The shared deuteron in N-formylformimidic acid

In N-formylformimidic acid (SMILES O=C/N=C\O), let x be the part of the nuclei's displacement that changes sign when the deuteron moves from one O to the other, and y the accompanying part that does not, in mass-weighted units of 0.464 and 0.460 √u Å. In cm⁻¹, on the whole plane,

H = −78.3 ∂²/∂x² − 79.8 ∂²/∂y² + V(x) + 1960(y − x²)², V = −1922.9x² + 1047.4x⁴.

The surface was fitted to MP2/def2-TZVPP energies near the valley, for |x| ≤ 1 (rms error 40 cm⁻¹); the rounded numbers define H. With other modes frozen and an approximate barrier, its splittings can be far from the molecule's. Bound the lowest levels that are even and odd in x, E₀ and E₁, and δ = E₁ − E₀. All claims are about this model, not about experiment.

Bounds, including intermediate ones, derived ones and any figure marked "at least", are rounded outwards (lower ones down, upper ones up). Percentages and values of δ come from the printed numbers.

The valley y = x² has minima of −882.6 at x = ±0.958. At each x, the motion in y is an oscillator with ground energy √(79.8·1960) ≥ 395.484. Replacing it by that number lowers H (Brattsev and Epstein's form of the Born–Oppenheimer bound). The remaining −78.3 d²/dx² + V has certified levels above −417.286 and −356.362, so E₀ and E₁ are at least −21.802 and 39.122.

The same oscillator state, f(x)exp(−a(y − x²)²/2) with a = √(1960/79.8), gives Born and Huang's upper bounds. Its dependence on x adds 2·78.3·ax² ≤ 776.2x² to V, and the levels are at most 346.119 and 570.850. Holding the Gaussian at y = 0.38 instead turns V into 283.024 − 3412.5x² + 3007.4x⁴, and gives 287.042 and 428.937.

For a convergent lower bound, set aside 0.2 of the spring as a fixed oscillator:

1960(y − x²)² = 392(y − 0.38)² + 1568S² − (392/0.8)(x² − 0.38)², S = y − 0.38 − (x² − 0.38)/0.8.

V plus the negative term is about −16932.11 + 4580.9x² + 557.4(x² − 5.5)². So H is two oscillators, with quanta 1197.8 and 353.73, plus squares. Bazley and Fox's S² ≥ SPS, with P the projector on products of N states in x, of one parity, and L in y, and the like for the other square, leaves a finite matrix. The upper ends are Ritz values in (N + 1) × (L + 1) states. Past 8 × 6, each row is the tightest on E₀ of three sizes tried.

N × L | E₀ | E₁ | δ | time
3 × 2 | [−8660, 205] | [−7323, 287] | [−7528, 8947] | 20 ms
4 × 3 | [−5960, 180] | [−4575, 265] | [−4755, 6225] | 20 ms
6 × 4 | [−514, 173] | [236, 258] | [63, 772] | 30 ms
8 × 6 | [167.8, 169.5] | [252.4, 254.2] | [82.9, 86.4] | 40 ms
8 × 11 | [169.109, 169.149] | [253.835, 253.868] | [84.686, 84.759] | 60 ms
11 × 15 | [169.14519, 169.14543] | [253.86401, 253.86423] | [84.71858, 84.71904] | 200 ms

This passes the adiabatic lower bound at 8 × 6. Relative to the zero-point energy 1050, that bound is off by 18%, Born and Huang's by 17% and the fixed Gaussian's by 11%. For this model of N-formylformimidic acid with a deuteron, the best bounds above give 84.71858 ≤ δ ≤ 84.71904. Differences of one-sided bounds are not bounds: the valley alone gives δ ≈ 60.924 (too low), Born and Huang's state gives δ ≈ 224.731 (too high) and the fixed Gaussian gives δ ≈ 141.895 (too high). E₀ lies below the saddle's energy plus the zero-point energy in y, by at least 220.

Gaps and ratios use the printed bounds unless stated. Intermediate decimals and uncertified values are each rounded from full precision.